Temple and Schur bounds for Fe₃Ni₂ as a trigonal bipyramid without equatorial bonds

Sites 1, 2, 3 are Fe³⁺ (s = 5/2); sites 4, 5 are Ni²⁺ (s = 1). H = Σ J Sᵢ·Sⱼ over 6 bonds (model values, cm⁻¹):
J = 30 on 1–4, 1–5, 2–4, 2–5, 3–5
J = 20 on 3–4
Bound E(S), the lowest energy of total spin S, and find the ground state's spin.

Bounds are rounded outwards (lower ones down, upper ones up), and the squared elements w and the terms of Schur's sum are rounded up. Errors and differences come from the printed numbers.

With S(…) summing spins, H is H₀ = 30 S(1,2,3)·S(4,5) plus V = −10 S₃·S₄. If S(1,3), S(1,2,3) and S(4,5) have spins a, b and c, H₀ has Kambe's levels ε = −15 b(b+1) − 15 c(c+1) + 15 S(S+1). Also −10 S₃·S₄ ≥ −10×(5/2)×1 = −25.

By Weyl, a sector's nth level is at least its nth ε − 25; ρ is this bound for n = 2. Its first Kambe state has ⟨H⟩ = η ≥ E, where each bond of V adds J × projection factors × the dot product of the groups it joins. V's squared elements w to other states follow from 6j symbols, and only nonzero ones are listed. Temple gives E ≥ η − Σw/(ρ − η) if η < ρ. The Schur complement gives E ≥ L if L < ρ and Σ w/(ε − 25 − L) ≤ η − L.

S = 11/2, 27 multiplets: (a, b, c) = (5, 15/2, 2) at ε = −510, (4, 13/2, 2) at −285, (5, 13/2, 2) at −285, (4, 13/2, 1) at −225, …
  η = −510 − 10×(1/3)×(1/2)×(−17) = −1445/3, between −481.6667 and −481.6666, and ρ = −310.
  To (4, 13/2, 2) at −285: w = 10²×11/21 < 52.39
  To (5, 13/2, 2) at −285: w = 10²×11/63 < 17.47
  To (4, 13/2, 1) at −225: w = 10²×5/7 < 71.43
  To (5, 13/2, 1) at −225: w = 10²×5/21 < 23.81
  Temple: E ≥ −481.6667 − 165.1/171.6666 ≥ −482.629.
  Schur: L = −482.482 works, as 52.39/172.482 + 17.47/172.482 + 71.43/232.482 + 23.81/232.482 ≤ 0.3038 + 0.1013 + 0.3073 + 0.1025 = 0.8149 ≤ 0.8153.

S = 9/2, 36 multiplets: (a, b, c) = (4, 13/2, 2) at ε = −450, (5, 13/2, 2) at −450, (3, 11/2, 2) at −255, (4, 11/2, 2) at −255, …
  η = −450 − 10×(4/13)×(1/2)×(−15) = −5550/13, between −426.9231 and −426.923. The lowest ε is degenerate, so Weyl's E ≥ −475 stands.

Diagonalization certifies −482.38309 ≤ E(11/2) ≤ −482.38308. Errors from that upper end, relative to η − E ≈ −481.6666 + 482.38308 = 0.71648, with Schur and Ritz keeping the lowest Kambe states exactly:
  Weyl: ≥ −535 (7344%)
  Temple: ≥ −482.629 (34%)
  1 state: ≥ −482.482 (14%), ≤ −481.6666 (100%)
  3 states: ≥ −482.441 (8.1%), ≤ −481.998 (54%)
  5 states: ≥ −482.38317 (0.013%), ≤ −482.3806 (0.35%)
  11 states: ≥ −482.38313 (<0.01%), ≤ −482.38235 (0.10%)
Second-order perturbation theory, −481.6666 − 52.39/225 − 17.47/225 − 71.43/285 − 23.81/285 ≈ −482.311, is too high by 10% of η − E.

For other spins Weyl gives E(7/2) ≥ −415 from (3, 11/2, 2), E(5/2) ≥ −355 from (2, 9/2, 2), E(13/2) ≥ −340 from (5, 15/2, 2), and no less for the rest. So S = 11/2 is lowest, by between −475 + 482.38308 = 7.38308 and −426.923 + 482.38309 = 55.46009 cm⁻¹.